A ring of 20 squares around 1/10 of a flux quantum

· A B C · ·
· D E F G ·
· H ○ I J ·
K L ○ M N ·
O P Q R S T

A flux f = 1/10 threads the hole ○, and the lettered unit squares are field-free, with Neumann walls. Bound the lowest eigenvalue λ₁ of the continuum magnetic Laplacian.

Bounds, including those on the difference between two levels, are rounded outwards (lower ones down, upper ones up). Gaps and that difference come from the printed bounds.

For an upper bound, let ψ have constant modulus, and let its phase change only across the strips from the hole to the outside: H and Q of length 1; BE, IJ, KL and MN of length 2. They add like resistors, to Σ1/length = 4, so λ₁ ≤ (π/5)²/(20×4) ≤ 0.00494.

From below, split ψ into its means on the squares and a remainder, which costs at least π². That gives 1/λ₁ ≤ 1/a + 1/π², where a is the lowest level of the squares' graph Laplacian, with the phase π/5 on PQ. Less 0.00247, that matrix has these Gaussian pivots:

square | neighbours | diagonal | pivot
A | B D | 1.99753 | 1.998
B | A C E | 2.99753 | 2.497
C | B F | 1.99753 | 1.597
D | A E H | 2.99753 | 2.371
E | B D F | 2.99753 | 1.837
F | C E G I | 3.99753 | 2.420
G | F J | 1.99753 | 1.584
H | D L | 1.99753 | 1.328
I | F J M | 2.99753 | 2.439
J | G I N | 2.99753 | 1.685
K | L O | 1.99753 | 1.998
L | H K P | 2.99753 | 1.714
M | I N R | 2.99753 | 2.415
N | J M S | 2.99753 | 1.678
O | K P | 1.99753 | 1.349
P | L O Q | 2.99753 | 1.161
Q | P R | 1.99753 | 1.136
R | M Q S | 2.99753 | 1.399
S | N R T | 2.99753 | 1.003
T | S | 0.99753 | 0.00018

All 20 are positive, so a > 0.00247 and λ₁ ≥ 0.00246. On Crouzeix–Raviart triangles of diameter h:

h | edges | Liu's bound | linear Ritz | gap/Ritz | time
1 | 134 | 0.00266 | 0.00330 | 19% | 20 ms
1/2 | 508 | 0.00283 | 0.00309 | 8.4% | 50 ms
1/4 | 1976 | 0.00290 | 0.00301 | 3.7% | 80 ms
1/8 | 7792 | 0.002934 | 0.002975 | 1.4% | 0.4 s

Given Liu's bound on a higher level, Lehmann–Goerisch with quartic elements encloses two.

f | graph bound | given | λ₁ | λ₂ | strips' bound
1/16 | 0.000969 | λ₃ ≥ 0.29 | 0.001155 to 0.001156 | 0.2313 to 0.2314 | π²/5120 ≤ 0.00193
1/10 | 0.00246 | λ₃ ≥ 0.302 | 0.002954 to 0.002955 | 0.2182 to 0.2184 | π²/2000 ≤ 0.00494
1/8 | 0.00385 | λ₃ ≥ 0.311 | 0.004608 to 0.004609 | 0.2090 to 0.2091 | π²/1280 ≤ 0.00772
1/4 | 0.0151 | λ₃ ≥ 0.351 | 0.01815 to 0.01816 | 0.1620 to 0.1621 | π²/320 ≤ 0.0309
3/8 | 0.0327 | λ₃ ≥ 0.379 | 0.03921 to 0.03922 | 0.1195 to 0.1196 | 9π²/1280 ≤ 0.0694
7/16 | 0.0422 | λ₃ ≥ 0.386 | 0.05054 to 0.05055 | 0.1027 to 0.1028 | 49π²/5120 ≤ 0.0945
1/2 | 0.0471 | λ₃ ≥ 0.389 | 0.05657 to 0.05658 | 0.09492 to 0.09493 | π²/80 ≤ 0.124

At f = 1/2 they avoid crossing by 0.0383 to 0.0384, and the lower quartic state has these probabilities, in percent and uncertified:

   ·  5.6  6.5  7.4    ·    ·
   ·  4.1  5.9  7.6  8.3    ·
   ·  1.3    ○  7.7  8.1    ·
<0.1  0.1    ○  6.7  7.6    ·
 0.1  0.3  2.1  5.3  7.2  8.1